Ground state of 17 particles with the Yukawa repulsion exp(−r)/r on a ring torus

17 identical classical particles lie on the torus (ρ − 3)² + z² = 1 (ρ is the distance from the z axis). Each of the 136 pairs adds v = exp(−r)/r, with r the straight-line distance. Enclose the lowest energy E₀ over all configurations.

Bounds are rounded outwards (lower ones down, upper ones up). Gaps come from the printed bounds.

The tangent in r² at r = 5.83 gives v ≥ 0.0022249 − 5.0635×10⁻⁵r² (rounded outwards). All points lie in a ball of squared radius 16, so Σ_pairs r² ≤ 4624, and E₀ ≥ 0.06. A regular 17-gon at ρ = 4 has the distances 1.47, 2.89, 4.211, 5.39, 6.384, 7.161, 7.695, 7.966. Unrounded, they give v = 0.156, 0.0192, 0.00352, 0.000847, 0.000264, 0.000108, 5.92×10⁻⁵, 4.36×10⁻⁵, so E₀ ≤ 3.07.

The best of 600 numerical descents (point group C2), with its particles grouped by place on the meridian, and with distances and energies from the unrounded positions:
particles | ρ | z | azimuths φ (°) | nearest r | Σv within
3 | 2.7 to 2.99 | 0.95 to 1 | 50 176 299 | 2.05 to 2.18 | 0.00447
5 | 3.52 to 3.86 | 0.51 to 0.86 | 0 93 132 223 261 | 2.05 to 2.19 | 0.07262
1 | 4 | 0 | 325 | 2.192 | 0
5 | 3.52 to 3.86 | −0.86 to −0.51 | 29 67 158 197 290 | 2.05 to 2.19 | 0.07262
3 | 2.7 to 2.99 | −1 to −0.95 | 113 239 351 | 2.05 to 2.18 | 0.00447
Pairs between rows add 0.17345 (1 with 2), 0.05276 (1 with 3), 0.27746 (1 with 4), 0.05705 (1 with 5), 0.03834 (2 with 3), 0.26142 (2 with 4), 0.27746 (2 with 5), 0.03834 (3 with 4), 0.05276 (3 with 5), 0.17345 (4 with 5). The total, verified and rounded up, gives E₀ ≤ 1.5567.

Let K(x, x′) = Σ_m K_m(s, s′) cos m(φ − φ′), s being the place on the meridian. If each K_m is a positive semidefinite form in a few functions of s, then Σ_ij K, with i = j included, is a sum of squares. Subtracting it and sharing the one-body terms among the pairs gives E₀ ≥ 136 min [v − 2K(x, x′) + W(x) + W(x′)] with W = −K(x, x)/16. With functions adapted to the trial configuration above, a semidefinite program picks K at sampled positions, and the minimum is then bounded rigorously on small cells that cover all positions. Its dual, the relaxed optimum, is a pair distribution that no configuration need have. The table gives its (uncertified) particle count and mean z in zones cut midway between the rows above. Gaps are relative to 17a|v′(a)| = 2.80, with a = 2.18 the median nearest distance.
functions for m = 0, 1, … | relaxed optimum | lower bound | gap | seconds
4 1 1 1 | 0.09 at 0.85, 8.12 at 0.74, 0.17 at 0.01, 8.56 at −0.71, 0.06 at −0.79 | 0.622 | 33% | 5.3
4 3 3 1 1 | 1.89 at 0.9, 5.74 at 0.47, 2.43 at 0.04, 5.51 at −0.61, 1.43 at −0.84 | 1.058 | 18% | 6.3
6 5 3 3 3 2 1 1 | 3.32 at 0.9, 3.66 at 0.64, 2.96 at 0.02, 3.73 at −0.66, 3.33 at −0.89 | 1.4812 | 2.7% | 7.5
8 7 6 5 5 4 3 3 2 1 1 | 3.6 at 0.96, 4.58 at 0.66, 0.79 at −0.05, 4.33 at −0.67, 3.7 at −0.96 | 1.5450 | 0.42% | 8.2
10 9 9 8 7 7 7 5 5 4 3 2 2 1 1 | 3.05 at 0.98, 5.12 at 0.71, 0.63 at 0.02, 5.12 at −0.71, 3.08 at −0.98 | 1.5530 | 0.13% | 27

Of the best kernel's gap of 0.0037 (with shares from unrounded values), 26% is the trial's Σ_ij K, led by m = 1 (9%), m = 5 (5%), m = 7 (3%) and m = 6 (3%). Passing from sampled positions to whole cells loses 30%, and the rest is pairs above the minimum.

In all, 1.5530 ≤ E₀ ≤ 1.5567, a gap of 0.13% against the tangent's 53%.